²⁴O in the d5/2–s1/2–d3/2 shell model with a surface delta force, spin 2

²⁴O is modelled as eight neutrons outside an inert ¹⁶O core, in the finite basis of the orbits 0d5/2, 1s1/2 and 0d3/2 at ε = 0, 0.9 and 5.1 MeV. They interact only through the surface delta force −4πA δ(Ω₁₂), with all radial integrals set to 1 and A = 0.7 MeV. Bound E, the lowest of the 21 levels with spin I = 2.

Bounds are rounded outwards (lower ones down, upper ones up). Gaps come from the printed numbers, and each set of other percentages is rounded to sum to 100%, counting any unlisted rest.

Diagonal elements of the interaction V, in MeV:
d5/2–d5/2, J = 0, 2, 4: −2.10, −0.48, −0.20
d5/2–s1/2, J = 2, 3: −0.84, 0
d5/2–d3/2, J = 1…4: 0, −0.24, 0, −0.80
s1/2–s1/2, J = 0: −0.70
s1/2–d3/2, J = 1, 2: 0, −0.56
d3/2–d3/2, J = 0, 2: −1.40, −0.28
Between J = 0 pairs in d5/2, s1/2, d3/2, V ≈ [−2.10, −1.21, −1.71; −1.21, −0.70, −0.99; −1.71, −0.99, −1.40].

Average over all determinants of (d5/2)⁶ (s1/2)². Pair counts times means of the unrounded V are 15·(−0.420) for d5/2–d5/2, 12·(−0.350) for d5/2–s1/2 and 1·(−0.700) for s1/2–s1/2. With Σε = 1.8, this centroid, taken without regard to spin, is −9.40.

H is the sum over 28 pairs of V + (ε₁ + ε₂)/7, whose lowest eigenvalues are at least −3.765 (J = 0), −2.000 (J = 2), −0.541 (J = 4) and 0.046 (J = 2). So E ≥ 28·(−3.765) ≥ −105.42. By Yang's bound one pair state holds at most 8·6/(2·12) = 2 pairs, so filling the multiplets gives E ≥ 2·(−3.765) + 10·(−2.000) + 16·(−0.541) ≥ −36.19.

Minimizing ⟨H⟩ over two-body density matrices that obey necessary conditions gives a lower bound. Coupled to good angular momentum, the matrix has 30 entries, with ⟨I²⟩ = 6 (which fixes the spin only on average). D, Q and G require ⟨O†O⟩ ≥ 0 for O = aa, a†a† and a†a, and T1 and T2 require ⟨O†O + OO†⟩ ≥ 0 for a†a†a† and a†a†a, in blocks labelled by the rank of O. Where a row's optimum clearly violates a block not yet imposed, one is named.
conditions | blocks, largest size | E ≥ | gap | violated eigenvalue | time
D | 5, 5 | −55.81 | 1195% | G(1): −5.4 | 10 ms
DQ | 10, 5 | −13.46 | 186% | G(1): −0.64 | 20 ms
DG | 11, 8 | −9.46 | 91% | Q(0): −0.091 | 30 ms
DQG | 16, 8 | −8.80 | 75% | T2(3/2): −0.023 | 30 ms
+T1 | 22, 10 | −8.79 | 75% | T2(1/2): −0.023 | 40 ms
+T2 | 29, 32 | −8.57 | 70% | – | 0.2 s
From above, diagonalization (60 states, 10 ms) gives −5.64. So −8.57 ≤ E ≤ −5.64 MeV, with the lower bound from the +T2 row, whose own certificate isn't printed. Gaps to that upper bound are shares of 4.20 MeV, the depth of V's lowest eigenvalue.

In the trial state, the DQG certificate's squares make up its gap of 3.16 MeV (G 52%, Q 46%, D 2%). Of its 6 G blocks, these matter most. Listed, from unrounded values, are the lowest eigenvalue at the DQ optimum, the MeV lost if the block is dropped, its squares' value in the trial state, and the main transitions in its leading square.
block | eigenvalue | loss | value | transitions
(1) | −0.64 | 1.5 | 1.33 | 76% d3/2→d5/2, 7% d5/2→d5/2, 7% d3/2→s1/2
(2) | −0.54 | 0.30 | 0.31 | 60% d3/2→d5/2, 33% d3/2→s1/2

The orbits' occupations (uncertified), and the number of pairs in the fullest J = 0 state:
optimum | d5/2 | s1/2 | d3/2 | pairs
DQ | 4.62 | 1.38 | 2.00 | 3.93
DQG | 5.62 | 1.94 | 0.44 | 1.07
+T1 | 5.62 | 1.93 | 0.45 | 1.08
+T2 | 5.62 | 1.95 | 0.43 | 1.02
diagonalization | 5.86 | 1.04 | 1.10 | 0.97

With ⟨H⟩ ≤ −5.64 added, the last rung proves that the lowest state has, on average, 4.57 to 5.98 nucleons in d5/2, 0.92 to 2.00 in s1/2 and 0.28 to 1.66 in d3/2.